Conditions for an energy difference from 2-RDM bounds: one N=O bond and one lone pair of nitrosyl fluoride with its O–N bond stretched to 1.45 Å

Nitrosyl fluoride (FNO, SMILES O=NF), with its O–N bond stretched from 1.14 to 1.45 Å. We keep 6 electrons in 5 atom-centred combinations of RHF/cc-pVDZ orbitals, and freeze the other 18. They are 1 = sp(N), 2 = sp(O→N), 3 = sp(N→O), 4 = p(O), 5 = p(N).

H = Σ h_pq E_pq + ½ Σ (pq|rs)(E_pq E_rs − δ_qr E_ps), where E_pq = a_p†a_q + b_p†b_q, and a and b annihilate up and down electrons. Our bounds are for this finite model, defined by these rounded integrals, with h_pq = h_qp, (pq|rs) = (qp|rs) = (rs|pq) and all others zero. All energies are in millihartree.
h11 = −3483, h22 = −3208, h33 = −3581, h44 = −2816, h55 = −3204, h12 = −102, h13 = −265, h23 = −429, h45 = −62
(11|11) = 809, (11|22) = 344, (11|33) = 650, (11|44) = 300, (11|55) = 676, (22|22) = 956, (22|33) = 506, (22|44) = 758, (22|55) = 386, (33|33) = 905, (33|44) = 408, (33|55) = 701, (44|44) = 779, (44|55) = 336, (55|55) = 721
(12|12) = 6, (13|13) = 62, (14|14) = 1, (15|15) = 114, (23|23) = 15, (24|24) = 58, (25|25) = 2, (34|34) = 3, (35|35) = 64, (45|45) = 4
(11|12) = 27, (11|13) = −45, (11|23) = −7, (11|45) = −16, (22|12) = −41, (22|13) = 52, (22|23) = 12, (22|45) = −3, (33|12) = 8, (33|13) = 63, (33|23) = 28, (33|45) = −2, (44|12) = −32, (44|13) = 39, (44|23) = −3, (44|45) = −8, (55|12) = 14, (55|13) = 22, (55|23) = 6, (55|45) = −11
(12|13) = −10, (13|23) = 12, (13|45) = 5, (14|15) = −6, (14|24) = −3, (15|24) = 9, (15|25) = 4, (15|34) = 7, (15|35) = 44, (23|45) = 5, (24|25) = 4, (24|34) = 2, (24|35) = 13, (25|34) = 2, (25|35) = 2, (34|35) = 6

Let Δ be the energy of the lowest doublet with 7 electrons less that of the lowest singlet with 6, which is the energy of attaching an electron within these orbitals. The difference of two lower bounds only estimates Δ. A rigorous window takes each lower bound against the other state's upper bound, so its width is the sum of the two gaps. Which conditions narrow it? The variational 2-RDM (two-electron reduced density matrix) lower bound, or bootstrap, is a semidefinite program. Its unknowns are the one- and two-body moments (expectation values), and it minimizes ⟨H⟩ under conditions that the true state meets. The moments that it finds, the minimizer, need not be those of any state. They can be taken real, and averaged over spin rotations and the changes of orbitals' signs that leave H unchanged. For an open shell, averaging over rotations makes the program smaller but the bound weaker. We start with the sum rules ⟨N⟩ = 6, ⟨E_pq N⟩ = 6⟨E_pq⟩ and ⟨S²⟩ = 0 for the singlet, or ⟨N⟩ = 7, ⟨E_pq N⟩ = 7⟨E_pq⟩ and ⟨S²⟩ = ¾ for the doublet, and with ⟨O†O⟩ ≥ 0 for every O that removes two electrons (the P condition), adds two (Q) or moves one (G). At each step we try further conditions, going on to larger ones, up to a limit, if none gains much. We shortlist them by their results, and from that list keep for both states the cheapest that narrows the window at least two thirds as much as the best. Where a cost differs between the states we give the larger.

For orbital 1, say, α1 = a1†a1, β1 = b1†b1, α1′ = 1 − α1, n1 = E11, m1 = 2 − n1, q1 = n1 − 1, S1 is its spin, and s1 projects on single occupation. Numbers are computed in floating point unless they are called proved. Proved bounds are rounded outwards. Unproved energies and gains can be off by 1 in their last digit, as we round them so that they add up. Working uses the printed numbers, an expectation value given without working uses the unrounded moments, and a 0 may be a small number rounded.

The upper bounds come from trial states. Their main configurations are given as the number of electrons in each orbital, with their weights rounded down.
With 6 electrons, the lowest singlet eigenvector is at −12929.590, with 21111 46.6%, 22011 17.8%, 20211 10.3%, 21120 9.7%, 20220 5.9%, 21102 3.2%.
With 7 electrons, the lowest doublet eigenvector is at −12877.604, with 21121 40.0%, 21112 19.3%, 20221 16.2%, 22012 11.9%, 22021 8.9%, 20212 2.8%.
They put Δ at 51.986.

Step 1. P, Q and G leave gaps of 7.356 and 3.701. So the difference of the two lower bounds has an error of +3.655, and the window on Δ has width 11.057.

We look at the singlet. We show a few of the moments, rounded, in units of 10⁻⁴. We mostly pick ones that differ a lot from the trial state's, or that a test below depends on.
moment | meaning | trial state | minimizer
s4 | p(O) singly occupied | 7535 | 7699
s5 | p(N) singly occupied | 7535 | 7695
q4q5 | excess electrons in p(O) times excess electrons in p(N) | −2404 | −2250
S2·S3 | spin correlation of sp(O→N) and sp(N→O) | −4441 | −4540
S4·S5 | spin correlation of p(O) and p(N) | −5606 | −5738
E31 | an electron from sp(N) to sp(N→O) | 549 | 581
E31² | a pair from sp(N) to sp(N→O) | −269 | −406
Against the trial state, the minimizer changes the terms of H that move no electrons by −12.02. Among the others, it saves most on moving an electron from sp(N) to sp(N→O) (−1.91), then a pair from sp(N) to sp(N→O) (−0.85).

To find the numbered tests, we scan thousands of simple inequalities at the minimizer, and pick a few that it breaks, favouring short ones with a large estimated gain. For contrast, we sometimes add one that it meets.

Erdahl's T2 condition is ⟨O†O + OO†⟩ ≥ 0 for any sum O of products of a creator followed by two annihilators. The three-body terms cancel.
(1) This tests the amplitude for moving two electrons from sp(N→O) and p(O) to sp(O→N) and p(N) with the T2 operators u = b5†a3a4, v = b5†a2a5 and w = b4†a3a4, writing (u,v) for ⟨u†v + vu†⟩.
(u,u) = ⟨α3α4β5′ + α3′α4′β5⟩ = ⟨¼ + ¼ q3q4 − ¼ q3q5 − ¼ q4q5 + ⅓ S3·S4 + ⅓ S3·S5 + ⅓ S4·S5⟩ = 2500 + ¼(760) − ¼(−722) − ¼(−2250) + ⅓(−429) + ⅓(403) + ⅓(−5738) ≈ 1512
(v,v) = ⟨α2α5β5′ + α2′α5′β5⟩ = ⟨½ s5 + ⅔ S2·S5⟩ = ½(7695) + ⅔(−431) ≈ 3560
(w,w) = ⟨α3α4β4′ + α3′α4′β4⟩ = ⟨½ s4 + ⅔ S3·S4⟩ = ½(7699) + ⅔(−429) = 3563.5
(u,v) = ⟨a2†a5†a4a3⟩ = ⟨⅙ E23E54 − ⅙ E53E24⟩ = ⅙(9631) − ⅙(−4306) ≈ 2323
(u,w) = ⟨b5†b4 − b5†b4α3 − b5†b4α4⟩ = ⟨−⅓ E54 + ½ E54m4 − ⅓ E54q3 − ⅙ E34E53⟩ = −⅓(7825) + ½(3036) − ⅓(−428) − ⅙(−3824) ≈ −310
(v,w) = 0
For O = 12u − 8v + w, (O,O) = 144(1512) + 64(3560) + 3563.5 − 192(2323) + 24(−310) − 16(0) = −4324.5, which is impossible. The trial state gives 1860. Mixing in 4324.5/6184.5 ≈ 70% of the trial state would repair it, so alone it can close at most that much of the gap.

(2) An odd number of electrons in sp(O→N) and sp(N→O) leaves a net spin. With Y = q2 + q3 − 1 and T = 2 S1 + S2 + S3, Y + 2Tz is odd, so its square is at least 1, and averaging over rotations gives 3Y² + 4T² ≥ 3.
⟨Y²⟩ = ⟨3 − 2 q2 − 2 q3 − s2 − s3 + 2 q2q3⟩ = 30000 − 2(648) − 2(−540) − 6145 − 6105 + 2(−3827) = 9880
⟨T²⟩ = ⟨3 s1 + ¾ s2 + ¾ s3 + 4 S1·S2 + 4 S1·S3 + 2 S2·S3⟩ = 3(69) + ¾(6145) + ¾(6105) + 4(−32) + 4(−13) + 2(−4540) = 134.5
⟨3Y² + 4T² − 3⟩ = 3(9880) + 4(134.5) − 30000 = 178, so it holds. The trial state gives 410.

We look at the doublet.
moment | meaning | trial state | minimizer
S2·S3 | spin correlation of sp(O→N) and sp(N→O) | −4444 | −4502
S2·S5 | spin correlation of sp(O→N) and p(N) | −162 | −291
S3·S5 | spin correlation of sp(N→O) and p(N) | 147 | 282
E24² | a pair from p(O) to sp(O→N) | −161 | −222
E53² | a pair from sp(N→O) to p(N) | −101 | −175
Against the trial state, the minimizer changes the terms of H that move no electrons by −8.18. Among the others, it saves most on moving a pair from sp(N→O) to p(N) (−0.47), then a pair from p(O) to sp(O→N) (−0.35), then an electron from sp(N) to sp(N→O) (−0.35).

(3) This tests the amplitude for moving an electron from p(O) to p(N) with the T2 operators u = a5†a2a3, v = a4†a2a3 and w = b5†a2b3.
(u,u) = ⟨α2α3α5′ + α2′α3′α5⟩ = ⟨¼ + ¼ q2q3 − ¼ q2q5 − ¼ q3q5 + ⅓ S2·S3 − ⅓ S2·S5 − ⅓ S3·S5⟩ = 13
(v,v) = ⟨α2α3α4′ + α2′α3′α4⟩ = ⟨¼ − ¼ q2 − ¼ q3 + ¼ q2q3 + ¼ q2m4 + ¼ q3m4 + ⅓ S2·S3 − ⅓ S2·S4 − ⅓ S3·S4⟩ = 15
(w,w) = ⟨α2β3β5′ + α2′β3′β5⟩ = ⟨¼ + ¼ q2q3 − ¼ q2q5 − ¼ q3q5 − ⅓ S2·S3 + ⅓ S2·S5 − ⅓ S3·S5⟩ = 2821
(u,v) = ⟨a5†a4 − a5†a4α2 − a5†a4α3⟩ = ⟨⅙ E54 − ⅙ E54q2 − ⅙ E54q3 + ⅙ E24E52 + ⅙ E34E53⟩ = 17
(u,w) = ⟨a3†b5†b3a5⟩ = ⟨−⅔ S3·S5⟩ = −188
(v,w) = ⟨a3†b5†b3a4⟩ = ⟨⅙ E54 + ⅙ E54q3 + ⅓ E34E53⟩ = 7
For O = 18u − 12v + w, (O,O) = 324(13) + 144(15) + 2821 − 432(17) + 36(−188) − 24(7) = −5087, which is impossible. The trial state gives 5669.

T1 is like T2, but for products of three annihilators. Braces limit O to some orbitals. Three sets in braces give the orbitals for each of O's three factors. Doublet or quartet limits O to that spin. We can ask that a few orbitals have a positive reduced density matrix, with only the electron numbers and spins that the other orbitals can complete. Its higher moments are new unknowns, shared with any other condition on those orbitals.
A condition's cost is its number of Lagrange multipliers: one for an equation or inequality, and r(r + 1)/2 for each spin block with r rows, which makes 1000 for P, Q and G. Its gain is the rise in the bound when we add it and solve again.
To search for good orbitals for a type of condition, we estimate the gains of many choices for one state, solve with up to three of the most promising, and list the best for that state. Other candidates may just take the orbitals of a numbered test. In all we solve with 25 conditions, and list 12.
condition | cost | singlet's gain | doublet's gain | error | width
(1) alone | 1 | 0.353 | 0.000 | +3.302 | 10.704
(1) with any coefficients | 6 | 0.365 | 0.000 | +3.290 | 10.692
(3) with any coefficients | 6 | 0.000 | 0.171 | +3.826 | 10.886
quartet T1 on {1,2,3,4} | 10 | 0.000 | 0.000 | +3.655 | 11.057
T2 on {4,5}†{2}{3} | 13 | 0.000 | 0.460 | +4.115 | 10.597
T1 on {1,2,3} | 37 | 0.277 | 0.006 | +3.384 | 10.774
quartet T2 on {2,5}†{2,4,5}{3,4,5} | 78 | 0.686 | 0.142 | +3.111 | 10.229
T2 on {1,2,3}†{4,5}{4,5} | 84 | 0.728 | 0.149 | +3.076 | 10.180
density matrix of {2,3,4} | 91 | 0.929 | 1.221 | +3.947 | 8.907
T1 on {2,3,4,5} | 220 | 0.447 | 0.371 | +3.579 | 10.239
quartet T2 on {1,3,4,5}†{2,4,5}{3,4,5} | 300 | 1.473 | 0.198 | +2.380 | 9.386
T2 on {4,5}†{2,4}{1,3,5} | 378 | 0.821 | 0.783 | +3.617 | 9.453
We keep the density matrix of {2,3,4}, and the gaps become 6.427 and 2.480.

Step 2. The singlet has the larger gap.
moment | meaning | trial state | minimizer
s4 | p(O) singly occupied | 7535 | 7656
s5 | p(N) singly occupied | 7535 | 7651
q4q5 | excess electrons in p(O) times excess electrons in p(N) | −2404 | −2281
S4·S5 | spin correlation of p(O) and p(N) | −5606 | −5696
E31 | an electron from sp(N) to sp(N→O) | 549 | 592

The negative eigenvalues of the whole T1 matrix, over spin orbitals, add up to −481 in those units, with most weight on products of the orbitals 255 (17%), 344 (16%), 234 (7%) and 123 (5%). Those of T2 add up to −3596, led by 5†34 (8%), 4†25 (8%), 4†45 (3%) and 5†45 (3%).

(4) This tests the amplitude for moving two electrons from sp(N→O) and p(O) to sp(O→N) and p(N) with the T2 operators u = b5†a3a4, v = b5†a2a5 and w = b5†a2a4.
(u,u) = ⟨α3α4β5′ + α3′α4′β5⟩ = ⟨¼ + ¼ q3q4 − ¼ q3q5 − ¼ q4q5 + ⅓ S3·S4 + ⅓ S3·S5 + ⅓ S4·S5⟩ = 1537
(v,v) = ⟨α2α5β5′ + α2′α5′β5⟩ = ⟨½ s5 + ⅔ S2·S5⟩ = 3545
(w,w) = ⟨α2α4β5′ + α2′α4′β5⟩ = ⟨¼ + ¼ q2q4 − ¼ q2q5 − ¼ q4q5 + ⅓ S2·S4 + ⅓ S2·S5 + ⅓ S4·S5⟩ = 766
(u,v) = ⟨a2†a5†a4a3⟩ = ⟨⅙ E23E54 − ⅙ E53E24⟩ = 2336
(u,w) = ⟨a3†a2α4 − a3†a2β5⟩ = ⟨−⅙ E32 + ⅙ E32q4 − ⅓ E32q5 − ⅙ E42E34 − ⅙ E52E35⟩ = 515
(v,w) = ⟨a5†a4α2 − a5†a4β5⟩ = ⟨⅙ E54 − ½ E54n5 + ⅙ E54q2 − ⅙ E24E52⟩ = 528
For O = 5u − 3v − w, (O,O) = 25(1537) + 9(3545) + 766 − 30(2336) − 10(515) + 6(528) = −966, which is impossible. The trial state gives 331. So alone it can close at most 966/1297 ≈ 74% of the gap.

We solve with 12 conditions, and list 6.
condition | cost | singlet's gain | doublet's gain | error | width
(4) alone | 1 | 0.319 | 0.000 | +3.628 | 8.588
quartet T1 on {1,2,3,4} | 10 | 0.000 | 0.000 | +3.947 | 8.907
T2 on {1,2,3}†{4,5}{4,5} | 84 | 0.532 | 0.012 | +3.427 | 8.363
density matrix of {2,4,5} | 91 | 1.457 | 0.398 | +2.888 | 7.052
T1 on {4,5}{4,5}{1,2,3,5} | 111 | 0.960 | 0.000 | +2.987 | 7.947
T1 on {2,3}{2,3,4}{2,3,5} | 115 | 0.038 | 0.000 | +3.909 | 8.869
We keep the density matrix of {2,4,5}, and the gaps become 4.970 and 2.082.

Step 3. The singlet has the larger gap.
moment | meaning | trial state | minimizer
m1 | holes in sp(N) | 127 | 197
m1q5 | holes in sp(N) times excess electrons in p(N) | 63 | 109
S1·S3 | spin correlation of sp(N) and sp(N→O) | −11 | −27
E21 | an electron from sp(N) to sp(O→N) | −317 | −263
E31 | an electron from sp(N) to sp(N→O) | 549 | 581

We solve with 15 conditions, and list 8.
condition | cost | singlet's gain | doublet's gain | error | width
T1 on {1,2,3} | 37 | 0.048 | 0.000 | +2.840 | 7.004
quartet T1 | 55 | 0.000 | 0.000 | +2.888 | 7.052
density matrix of {1,2,3} | 91 | 1.278 | 0.069 | +1.679 | 5.705
T2 on {4,5}†{2,3}{1,2,3} | 157 | 0.046 | 0.176 | +3.018 | 6.830
T1 on {1,2,3,4} | 220 | 0.135 | 0.000 | +2.753 | 6.917
density matrices of {1,2,3}, {1,2,4} and {1,2,5} | 273 | 1.489 | 0.168 | +1.567 | 5.395
T2 on {4,5}†{2,4}{1,3,5} | 378 | 0.199 | 0.126 | +2.815 | 6.727
T1 on {3,4,5}{3,4,5}{1,2,4,5} | 379 | 0.291 | 0.006 | +2.603 | 6.755
We keep the density matrix of {1,2,3}, and the gaps become 3.692 and 2.013.

Step 4. The singlet has the larger gap.
moment | meaning | trial state | minimizer
m1 | holes in sp(N) | 127 | 181
m1q4 | holes in sp(N) times excess electrons in p(O) | 33 | 0
S1·S3 | spin correlation of sp(N) and sp(N→O) | −11 | −27
E21 | an electron from sp(N) to sp(O→N) | −317 | −257
E31 | an electron from sp(N) to sp(N→O) | 549 | 559

We solve with 15 conditions, and list 10.
condition | cost | singlet's gain | doublet's gain | error | width
quartet T1 | 55 | 0.000 | 0.000 | +1.679 | 5.705
quartet T2 on {4,5}†{2,4,5}{3,4,5} | 78 | 0.181 | 0.000 | +1.498 | 5.524
T2 on {4,5}†{2,3}{1,2,3} | 157 | 0.032 | 0.174 | +1.821 | 5.499
T1 on {1,2,4,5} | 220 | 0.018 | 0.000 | +1.661 | 5.687
T1 on {1,4}{3,5}{1,2,3,4,5} | 336 | 0.215 | 0.000 | +1.464 | 5.490
density matrices of {1,2,4}, {1,2,5}, {1,3,4} and {3,4,5} | 364 | 0.503 | 0.126 | +1.302 | 5.076
quartet T2 on {2,3,4,5}†{2,3,5}{1,3,4,5} | 666 | 0.887 | 0.360 | +1.152 | 4.458
all of T1 | 875 | 0.848 | 0.246 | +1.077 | 4.611
quartet T2 | 1275 | 1.324 | 0.730 | +1.085 | 3.651
T2 on {1,2,3,4,5}†{4,5}{2,3,4,5} | 2155 | 0.950 | 0.351 | +1.080 | 4.404
We keep quartet T2, and the gaps become 2.368 and 1.283.

Step 5. The singlet has the larger gap.
moment | meaning | trial state | minimizer
S2·S5 | spin correlation of sp(O→N) and p(N) | −417 | −385
S3·S4 | spin correlation of sp(N→O) and p(O) | −419 | −387
S3·S5 | spin correlation of sp(N→O) and p(N) | 374 | 345
E21 | an electron from sp(N) to sp(O→N) | −317 | −271
E31 | an electron from sp(N) to sp(N→O) | 549 | 554

We solve with 4 conditions, and list 3.
condition | cost | singlet's gain | doublet's gain | error | width
quartet T1 | 55 | 0.000 | 0.000 | +1.085 | 3.651
density matrix of {1,3,4,5} | 475 | 1.264 | 0.357 | +0.178 | 2.030
all of T1 | 875 | 0.031 | 0.045 | +1.099 | 3.575
We keep the density matrix of {1,3,4,5}, and the gaps become 1.104 and 0.926.

Step 6. The singlet has the larger gap.
moment | meaning | trial state | minimizer
m1 | holes in sp(N) | 127 | 145
q3 | excess electrons in sp(N→O) | −540 | −524
s5 | p(N) singly occupied | 7535 | 7509
E21 | an electron from sp(N) to sp(O→N) | −317 | −264
E31² | a pair from sp(N) to sp(N→O) | −269 | −319

We solve with 4 conditions, and list 3.
condition | cost | singlet's gain | doublet's gain | error | width
density matrix of {1,2,3,4} | 475 | 0.997 | 0.815 | −0.004 | 0.218
all of T1 | 875 | 0.056 | 0.000 | +0.122 | 1.974
T2 on {1,2,3,4}†{1,2,3,4,5}{1,2,3,4,5} | 5870 | 0.233 | 0.345 | +0.290 | 1.452
We keep the density matrix of {1,2,3,4}, and the gaps become 0.107 and 0.111.

T2′ extends T2 by letting each of its two squares add its own single annihilators, on any of the same orbitals, to O.
For comparison, P, Q and G would leave 4.091 and 2.700 with all of T1 at a cost of 875, or 0.640 and 0.322 with all of T2′ at a cost of 10455.

For the member of the multiplet with Sz = S, which S₊ annihilates, instead of the average over rotations, P, Q and G alone would cost 2795 and leave an energy gap of 1.681 for the doublet.

For the conditions that we kept, the Lagrange multipliers write H as a constant plus terms with nonnegative expectation values (a sum-of-squares certificate, too long to print). Rounding them and the trial states, checking in exact arithmetic and rounding the result outwards proves −12929.697 ≤ E(singlet) ≤ −12929.590 and −12877.716 ≤ E(doublet) ≤ −12877.604.
So 51.874 ≤ Δ ≤ 52.093.